A ferromagnet with one antiferromagnetic bond on a graph of seven sites and twelve bonds

For spins ½, Dᵢⱼ = 1/4 − Sᵢ·Sⱼ projects a pair on its singlet. Up to which K is the polarized state, of energy 0, a ground state?
  (a) H = D₁₂ + D₁₃ + D₁₄ + 3D₂₃ + 3D₂₄ + 4D₂₅ + 3D₃₄ + 4D₃₆ + 4D₄₇ + D₅₆ + D₆₇ − K·D₅₇
  (b) H = D₁₂ + D₁₃ + D₁₄ + D₂₃ + D₂₅ + D₃₄ + D₃₆ + D₄₇ + 4D₅₆ + D₅₇ + 4D₆₇ − K·D₂₄
  (c) H = D₁₂ + D₁₃ + D₁₄ + D₂₃ + 3D₂₅ + D₃₄ + 3D₃₆ + 3D₄₇ + D₅₆ + D₅₇ + D₆₇ − K·D₂₄
  (d) H = 2D₁₂ + 2D₁₃ + 2D₁₄ + D₂₃ + D₂₄ + 2D₂₅ + D₃₄ + 2D₃₆ + 2D₄₇ + 2D₅₇ + 2D₆₇ − K·D₅₆

Bounds are rounded outwards (lower ones down, upper ones up).

(a) By the octopus inequality of Caputo, Liggett and Richthammer, a star of positive couplings obeys Σᵢ JᵢDₖᵢ ≥ Σ JᵢJⱼDᵢⱼ/ΣJ, summed over the pairs of its ends, just as a star of conductances equals a mesh. Remove sites 1, 2, 3, 4 and 6 in turn:
  D₁₂ + D₁₃ + D₁₄ ≥ (1/3)D₂₃ + (1/3)D₂₄ + (1/3)D₃₄, making (10/3)D₂₃, (10/3)D₂₄ and (10/3)D₃₄
  (10/3)D₂₃ + (10/3)D₂₄ + 4D₂₅ ≥ (25/24)D₃₄ + (5/4)D₃₅ + (5/4)D₄₅, making (35/8)D₃₄
  (35/8)D₃₄ + (5/4)D₃₅ + 4D₃₆ ≥ (25/44)D₄₅ + (20/11)D₄₆ + (40/77)D₅₆, making (20/11)D₄₅ and (117/77)D₅₆
  (20/11)D₄₅ + (20/11)D₄₆ + 4D₄₇ ≥ (100/231)D₅₆ + (20/21)D₅₇ + (20/21)D₆₇, making (41/21)D₅₆ and (41/21)D₆₇
  (41/21)D₅₆ + (41/21)D₆₇ ≥ (41/42)D₅₇, making (27/14)D₅₇
So H ≥ (27/14 − K)D₅₇, whatever the number of flipped spins.

One flipped spin with amplitudes cᵢ has 2⟨ψ|Dᵢⱼ|ψ⟩ = (cᵢ − cⱼ)². Take the network's voltages, in reverse order: c₅ = 14, c₇ = 0,
  c₆ = (c₅ + c₇)/2 = 7
  c₄ = (11c₇ + 5c₅ + 5c₆)/21 = 5
  c₃ = (35c₄ + 32c₆ + 10c₅)/77 = 7
  c₂ = (5c₃ + 5c₄ + 6c₅)/16 = 9
  c₁ = (c₂ + c₃ + c₄)/3 = 7
Then 2⟨ψ|H|ψ⟩ = 2² + 2² + 3·2² + 3·4² + 4·5² + 3·2² + 4·5² + 7² + 7² − 14²K = 378 − 196K. The threshold is exactly K = 27/14 ≈ 1.9286.

Subtracting the mean of c leaves this unchanged, and makes the squared norm 449 − 49²/7 = 106. At K = 2, then, the ground-state energy is at least 27/14 − 2 = −1/14 ≥ −0.0715 and at most (378 − 392)/(2·106) = −7/106 ≤ −0.0660. Numerically (uncertified) it is −0.0661.

(b) Remove sites 1, 3, 5, 6 and 7 in turn:
  D₁₂ + D₁₃ + D₁₄ ≥ (1/3)D₂₃ + (1/3)D₂₄ + (1/3)D₃₄, making (4/3)D₂₃ and (4/3)D₃₄
  (4/3)D₂₃ + (4/3)D₃₄ + D₃₆ ≥ (16/33)D₂₄ + (4/11)D₂₆ + (4/11)D₄₆, making (9/11)D₂₄
  D₂₅ + 4D₅₆ + D₅₇ ≥ (2/3)D₂₆ + (1/6)D₂₇ + (2/3)D₆₇, making (34/33)D₂₆ and (14/3)D₆₇
  (34/33)D₂₆ + (4/11)D₄₆ + (14/3)D₆₇ ≥ (17/275)D₂₄ + (119/150)D₂₇ + (7/25)D₄₇, making (22/25)D₂₄, (24/25)D₂₇ and (32/25)D₄₇
  (24/25)D₂₇ + (32/25)D₄₇ ≥ (96/175)D₂₄, making (10/7)D₂₄
So H ≥ (10/7 − K)D₂₄.

The voltages are c₂ = 14, c₄ = 0,
  c₇ = (4c₄ + 3c₂)/7 = 6
  c₆ = (77c₇ + 17c₂ + 6c₄)/100 = 7
  c₅ = (c₂ + 4c₆ + c₇)/6 = 8
  c₃ = (4c₂ + 4c₄ + 3c₆)/11 = 7
  c₁ = (c₂ + c₃ + c₄)/3 = 7
Then 2⟨ψ|H|ψ⟩ = 7² + 7² + 7² + 6² + 7² + 6² + 4·1² + 2² + 4·1² − 14²K = 280 − 196K. The threshold is exactly K = 10/7 ≈ 1.4286.

The squared norm becomes 443 − 49²/7 = 100. At K = 2, then, the ground-state energy is at least 10/7 − 2 = −4/7 ≥ −0.5715 and at most (280 − 392)/(2·100) = −0.56. Numerically it is −0.562.

(c) Remove sites 1, 3, 5, 6 and 7 in turn:
  D₁₂ + D₁₃ + D₁₄ ≥ (1/3)D₂₃ + (1/3)D₂₄ + (1/3)D₃₄, making (4/3)D₂₃ and (4/3)D₃₄
  (4/3)D₂₃ + (4/3)D₃₄ + 3D₃₆ ≥ (16/51)D₂₄ + (12/17)D₂₆ + (12/17)D₄₆, making (11/17)D₂₄
  3D₂₅ + D₅₆ + D₅₇ ≥ (3/5)D₂₆ + (3/5)D₂₇ + (1/5)D₆₇, making (111/85)D₂₆ and (6/5)D₆₇
  (111/85)D₂₆ + (12/17)D₄₆ + (6/5)D₆₇ ≥ (444/1547)D₂₄ + (222/455)D₂₇ + (24/91)D₄₇, making (85/91)D₂₄, (99/91)D₂₇ and (297/91)D₄₇
  (99/91)D₂₇ + (297/91)D₄₇ ≥ (297/364)D₂₄, making (7/4)D₂₄
So H ≥ (7/4 − K)D₂₄.

The voltages are c₂ = 4, c₄ = 0,
  c₇ = (3c₄ + c₂)/4 = 1
  c₆ = (34c₇ + 37c₂ + 20c₄)/91 = 2
  c₅ = (3c₂ + c₆ + c₇)/5 = 3
  c₃ = (4c₂ + 4c₄ + 9c₆)/17 = 2
  c₁ = (c₂ + c₃ + c₄)/3 = 2
Then 2⟨ψ|H|ψ⟩ = 2² + 2² + 2² + 3·1² + 2² + 3·1² + 1² + 2² + 1² − 4²K = 28 − 16K. The threshold is exactly K = 7/4 = 1.75.

The squared norm becomes 38 − 14²/7 = 10. At K = 2, then, the ground-state energy is at least 7/4 − 2 = −1/4 = −0.25 and at most (28 − 32)/(2·10) = −1/5 = −0.2. Numerically it is −0.203.

(d) Remove sites 1, 2, 3, 4 and 7 in turn:
  2D₁₂ + 2D₁₃ + 2D₁₄ ≥ (2/3)D₂₃ + (2/3)D₂₄ + (2/3)D₃₄, making (5/3)D₂₃, (5/3)D₂₄ and (5/3)D₃₄
  (5/3)D₂₃ + (5/3)D₂₄ + 2D₂₅ ≥ (25/48)D₃₄ + (5/8)D₃₅ + (5/8)D₄₅, making (35/16)D₃₄
  (35/16)D₃₄ + (5/8)D₃₅ + 2D₃₆ ≥ (25/88)D₄₅ + (10/11)D₄₆ + (20/77)D₅₆, making (10/11)D₄₅
  (10/11)D₄₅ + (10/11)D₄₆ + 2D₄₇ ≥ (50/231)D₅₆ + (10/21)D₅₇ + (10/21)D₆₇, making (10/21)D₅₆, (52/21)D₅₇ and (52/21)D₆₇
  (52/21)D₅₇ + (52/21)D₆₇ ≥ (26/21)D₅₆, making (12/7)D₅₆
So H ≥ (12/7 − K)D₅₆.

The voltages are c₅ = 14, c₆ = 0,
  c₇ = (c₅ + c₆)/2 = 7
  c₄ = (11c₇ + 5c₅ + 5c₆)/21 = 7
  c₃ = (35c₄ + 32c₆ + 10c₅)/77 = 5
  c₂ = (5c₃ + 5c₄ + 6c₅)/16 = 9
  c₁ = (c₂ + c₃ + c₄)/3 = 7
Then 2⟨ψ|H|ψ⟩ = 2·2² + 2·2² + 4² + 2² + 2·5² + 2² + 2·5² + 2·7² + 2·7² − 14²K = 336 − 196K. The threshold is exactly K = 12/7 ≈ 1.7143.

The squared norm becomes 449 − 49²/7 = 106. At K = 2, then, the ground-state energy is at least 12/7 − 2 = −2/7 ≥ −0.2858 and at most (336 − 392)/(2·106) = −14/53 ≤ −0.2641. Numerically it is −0.266.